Cutting an 11-site piece of the triangular lattice into fragments: lower bounds in the Hubbard model

The sites, with one orbital each, lie on a triangular grid:

 1   2
   3   4       5
     6   7   8   9
      10  11

The 18 nearest-neighbour bonds are 1–2–3–4, 6–7–8–9, 10–11, 1–3, 2–4, 3–6, 4–6, 4–7, 5–8, 5–9, 6–10, 7–10, 7–11 and 8–11. The Hamiltonian is H = −t Σ hᵢⱼ + U Σ nᵢ↑nᵢ↓, where hᵢⱼ = Σσ (c†ᵢσ cⱼσ + h.c.) hops along a bond. Here t = 1 and U = 6, so energies are in units of t.

We bound E₀, the lowest energy of this finite lattice model with six electrons, using interacting pieces of at most six sites.

Bounds are rounded outwards (lower ones down, upper ones up, after a tiny safety margin that can shift even round values), unless marked “about”. Gaps and percentages come from the printed numbers.

From above, the best determinant found, which breaks spin symmetry with |n↑ − n↓| up to 0.43, gives −10.958 and a Lanczos vector of spin 0 over 27,225 determinants gives E₀ ≤ −12.809, with a hopping energy of −14.5. For a lower bound, put xᵢ = nᵢ − 1 and qᵢ = xᵢ²/2. Since Σxᵢ = −5, the on-site terms equal 6Σqᵢ − 15, and any multiple μ(Σxᵢ + 5) can be subtracted. If H is cut into pieces, E₀ is at least the sum of their lowest eigenvalues, each taken over all electron numbers N and spins S (Anderson's bound).

Start with the bonds. Each term is shared equally among those of the 18 pieces that contain it. Here μ = −4.8, which leaves a constant of 9. Like pieces share a row.

piece | how many | N, S | energy ≥
−h₁₂ + 3q₁ + 2q₂ + 2.4x₁ + 1.6x₂ | 1 | 1, 1/2 | −1.762
−h₁₃ + 3q₁ + 1.5q₃ + 2.4x₁ + 1.2x₃ | 3 | 1, 1/2 | −1.701
−h₂₃ + 2q₂ + 1.5q₃ + 1.6x₂ + 1.2x₃ | 4 | 1, 1/2 | −1.528
−h₃₄ + 1.5(q₃ + q₄) + 1.2(x₃ + x₄) | 3 | 1, 1/2 | −1.451
−h₄₇ + 1.5q₄ + 1.2q₇ + 1.2x₄ + 0.96x₇ | 3 | 2, 0 | −1.443
−h₅₉ + 3(q₅ + q₉) + 2.4(x₅ + x₉) | 1 | 1, 1/2 | −1.901
−h₇,₁₀ + 1.2q₇ + 2q₁₀ + 0.96x₇ + 1.6x₁₀ | 2 | 1, 1/2 | −1.488
−h₁₀,₁₁ + 2(q₁₀ + q₁₁) + 1.6(x₁₀ + x₁₁) | 1 | 1, 1/2 | −1.601

So E₀ ≥ 9 − 1.762 − 3×1.701 − 4×1.528 − 3×1.451 − 3×1.443 − 1.901 − 2×1.488 − 1.601 = −19.137. The pieces' ground states disagree: ⟨q₄⟩ is 0.172 in {4, 7} but 0.250 in {4, 6} (the symmetry-averaged trial state has 0.287). Moving a little of a term to the piece where it contributes the higher energy raises the sum.

The next table tunes the shares, then adds a free-electron piece that spans the whole graph (its minimum is −Σ|one-electron levels|), and then lets overlapping pieces trade terms Sᵢ·Sⱼ, xᵢxⱼ and longer hops that cancel in the sum. Each entry has its own tuned μ. A piece that lies inside a larger one is dropped.

pieces | how many | sites in each | equal | tuned | free piece | trades | gap/hopping energy | seconds
bonds | 18 | 2 | −19.120 | −18.690 | −15.417 | −15.417 | 18% | 2.9
stars (a site and its neighbours) | 5 | 5–6 | −14.074 | −13.250 | −13.250 | −13.196 | 2.7% | 5.9
connected triples | 30 | 3 | −18.603 | −17.322 | −14.582 | −13.885 | 7.4% | 7.4
triangles | 8 | 3 | −17.660 | −17.371 | −14.582 | −14.560 | 12% | 1.5
connected sets of four | 50 | 4 | −17.122 | −15.416 | −14.357 | −13.547 | 5.1% | 70
fused triangles (joined in pairs where they share a bond) | 7 | 3–4 | −16.364 | −15.934 | −14.463 | −13.941 | 7.8% | 1.6

For the stars, the three steps remove 65%, 0% and 4% of the equal shares' gap. The connected triples end above the fused triangles, although the latter have up to four sites. Without the free piece, the tuned bonds, connected triples, triangles and fused triangles do worse than simply dropping U, which gives about −15.82.

Here is a whole certificate on the stars, with the shares from the column “tuned” rounded. Here μ = −2.96, which leaves a constant of −0.2. A piece's slack is its mean in the trial state less its bound.

piece | copies | N, S | energy ≥ | slack
−(h₁₂ + h₁₃ + h₂₃ + h₂₄ + h₃₄ + h₃₆) − 0.64h₄₆ + 6(q₁ + q₂) + 5.99q₃ + 4.85q₄ + 1.99q₆ + 2.96(x₁ + x₂ + x₃) + 2.33x₄ + 1.17x₆ | 1 | 3, 1/2 | −4.913 | 0.173
0.01q₄ | 1 | 1, 1/2 | −0.001 | 0.004
−0.01h₆,₁₀ + 0.01(q₃ + q₄ + q₇ + q₁₀) + 0.03q₆ + 0.01(x₄ + x₁₀) + 0.02x₆ | 1 | 3, 1/2 or 3, 3/2 | −0.021 | 0.012
−0.36h₄₆ − (h₄₇ + h₆₇ + h₇,₁₀ + h₁₀,₁₁) − 0.99h₆,₁₀ − 0.63h₇₈ − 1.01h₇,₁₁ − 0.17h₈,₁₁ + 1.13q₄ + 3.98q₆ + 5.99(q₇ + q₁₀) + 0.12q₈ + 4.33q₁₁ + 0.62x₄ + 1.77x₆ + 2.95(x₇ + x₁₀) + 0.09x₈ + 2.23x₁₁ | 1 | 4, 0 | −4.914 | 0.212
−(h₅₈ + h₅₉ + h₈₉) − 0.37h₇₈ + 0.01h₇,₁₁ − 0.83h₈,₁₁ + 6(q₅ + q₉) + 5.88q₈ + 1.67q₁₁ + 2.96(x₅ + x₉) + 0.01x₇ + 2.87x₈ + 0.73x₁₁ | 1 | 4, 0 | −3.221 | 0.060

So E₀ ≥ −0.2 − 4.913 − 0.001 − 0.021 − 4.914 − 3.221 = −13.270. The slacks add up to 0.461, which is this certificate's gap, and 46% of that lies in the piece on {4, 6, 7, 8, 10, 11}. The best entry in the table of all the cuts gives −13.196 ≤ E₀ ≤ −12.809.